Second-order bounds on the occupation of 3π in cyanoacetylene

Cyanoacetylene, HCCCN, is linear, in the order H–C–C′–C″–N along z. It has C–H = 1.08 Å, C–C′ = 1.21 Å, C′–C″ = 1.38 Å and C″–N = 1.16 Å. Ĥ is the Coulomb Hamiltonian of 8 electrons (18 more are frozen) in 9 orbitals: 1π⁴ 2π⁴ of Hartree–Fock (RHF) in cc-pVDZ, and the lowest 5 of the 8 virtual combinations closest to the STO-3G space. Its rounded integrals define a finite-basis problem, not the continuum one. Energies are in Eh, with totals counted from E(RHF) = −168.560 Eh. The Fock levels are 1π −0.543 (39% on C″), 2π −0.424 (37% on C), 3π 0.184 (35% on C), 10σ 0.431 and 4π 0.436 (33% on C″). Percentages are uncertified weights of orbitals on atoms and, below, of vectors in excitations i → a of the RHF determinant (only the largest are listed).

ψ is the lowest of 1500 ¹A₁ states (in C₂v), and A is the occupation of 3π, the number of electrons in that shell. Operators are projected on these states. Enclose ⟨A⟩ in ψ with a width quadratic in the error of the trial states φ: configuration interaction truncated by excitation rank. A sharp floor under the second level may be used. Bounds are rounded outwards. Widths are taken from the printed bounds; other table entries, intermediate steps and diagnostics use unrounded values.

As exceptions, shares of the width and ratios quoted in the text come from the printed numbers. The bound s on the sine of φ's angle to ψ is rounded up.

The one-electron matrix of A has the rounded eigenvalues 0 (×7), 1 (×2). Filling the unrounded ones from either end with 4 pairs gives A₋ = 0 ≤ A ≤ A₊ = 4. The second ¹A₁ level (87% 2π → 3π), rounded down, is β = 0.170. A verified Cholesky factorization of Ĥ − β plus a rank-one term proves that only ψ lies below it (this step needs the whole matrix, and is not timed below). Let E and a be the means in φ, r = (Ĥ − E)φ, σ = ‖r‖ and f = (A − a)φ. By Temple and Eckart, the sine of φ's angle to ψ is at most s = σ/√(σ² + (β − E)²).

For x ⊥ φ, subtracting [Ĥ, |x⟩⟨φ| − |φ⟩⟨x|] from A leaves ⟨A⟩ unchanged since ψ is an eigenstate (the hypervirial theorem). In φ, the mean becomes a′ = a − 2⟨r, x⟩ and the spread ρ = ‖f − Kx‖, where K is Ĥ − E projected off φ. Splitting ψ along and across φ then puts ⟨A⟩ between a′ ∓ 2sρ + s²(A∓ − a′ ∓ 2σ‖x‖), and solving Kx ≈ f removes the term linear in s.

CISDTQ5 has E = −0.1486 and σ = 0.03721, so s = 0.03721/√(0.03721² + 0.3186²) ≈ 0.117. It has a = 0.1583, ‖f‖ = 0.5073 and ⟨r, f⟩ = 0. On f, K has mean 1.0815 and root mean square 1.1347, so the best multiple is x = (1.0815/1.1347²) f = 0.840 f, with ρ = 0.5073×√(1 − (1.0815/1.1347)²) ≈ 0.154. With x minimizing ρ among m vectors f, Kf, …:
m | ms | ρ | ‖x‖ | a′ | 2sρ | lower | upper
0 | – | 0.507 | 0 | 0.1583 | 0.118 | 0.03 | 0.33
1 | 15 | 0.154 | 0.426 | 0.1583 | 0.0356 | 0.12 | 0.25
2 | 33 | 0.0929 | 0.480 | 0.1606 | 0.0215 | 0.136 | 0.235
4 | 54 | 0.0318 | 0.544 | 0.1599 | 0.00738 | 0.149 | 0.220
8 | 78 | 0.00383 | 0.564 | 0.1600 | 0.000889 | 0.156 | 0.214
16 | 120 | 5.15×10⁻⁵ | 0.564 | 0.1600 | 1.20×10⁻⁵ | 0.157 | 0.213

At m = 8 the bounds are 0.1600 − 0.000889 − 0.0135×(0.160 + 0.042) and 0.1600 + 0.000889 + 0.0135×(3.840 + 0.042). The two terms in ρ are then 3.1% of the width, against 79% at m = 0. The last x is 56% 2π² → 3π², 10% 1π 2π → 3π 4π and 7.4% 1π² → 3π², and its largest contributions to a′ − a are 0.00067 (1π³ 2π³ → 3π³ 4π³), 0.00056 (1π² 2π⁴ → 3π⁴ 4π²) and 0.00027 (1π⁴ 2π² → 3π⁴ 4π²).

Diagonalization gives 0.1605, from which these errors are counted. Each row uses the first m within 15% of its best width, and the last column divides its width by 0.160, the distance from RHF's 0 to the uncertified true 0.160 (A₋ or A₊ marks a bound no better than that):
φ | dimension | σ | s | error of a | of the last a′ | width at m = 0 | m used | lower | upper | relative width
RHF | 1 | 0.437 | 0.932 | −0.16 | −0.16 | 3.5 | 0 | A₋ | 3.5 | 22
CISD | 87 | 0.163 | 0.470 | −0.039 | −0.016 | 1.4 | 4 | A₋ | 1.1 | 6.9
CISDT | 335 | 0.157 | 0.457 | −0.036 | −0.015 | 1.4 | 4 | 0.05 | 1.01 | 6.0
CISDTQ | 807 | 0.0401 | 0.126 | −0.0026 | −0.00057 | 0.33 | 8 | 0.155 | 0.222 | 0.42
CISDTQ5 | 1223 | 0.0372 | 0.117 | −0.0022 | −0.00048 | 0.30 | 8 | 0.156 | 0.214 | 0.36
CISDTQ56 | 1445 | 0.00555 | 0.0174 | −5.3×10⁻⁵ | −8.2×10⁻⁶ | 0.038 | 16 | 0.1604 | 0.1617 | 0.0081

For RHF the commutator gains less than 15%. From CISD to CISDTQ56, s falls 27-fold, the plain width 37-fold and the corrected one 850-fold. The largest changes of occupation from RHF are 1π −0.104, 2π −0.145, 3π +0.160 and 4π +0.087 (uncertified).

Changing C′–C″ from 1.38 Å, with new orbitals, CISDTQ56 gives:
C′–C″ | RHF | range | s | m | ρ | a′ | lower | upper
1.20 Å | 0 | [0, 4] | 0.018 | 16 | 7.7×10⁻⁵ | 0.1900 | 0.1899 | 0.1912
1.60 Å | 0 | [0, 4] | 0.017 | 8 | 0.0018 | 0.1436 | 0.1434 | 0.1448
1.90 Å | 0 | [0, 4] | 0.017 | 8 | 0.00080 | 0.1333 | 0.1331 | 0.1343
2.20 Å | 0 | [0, 4] | 0.022 | 8 | 0.00074 | 0.1281 | 0.1280 | 0.1300

So ⟨A⟩ falls at each step from 1.20 Å to 2.20 Å.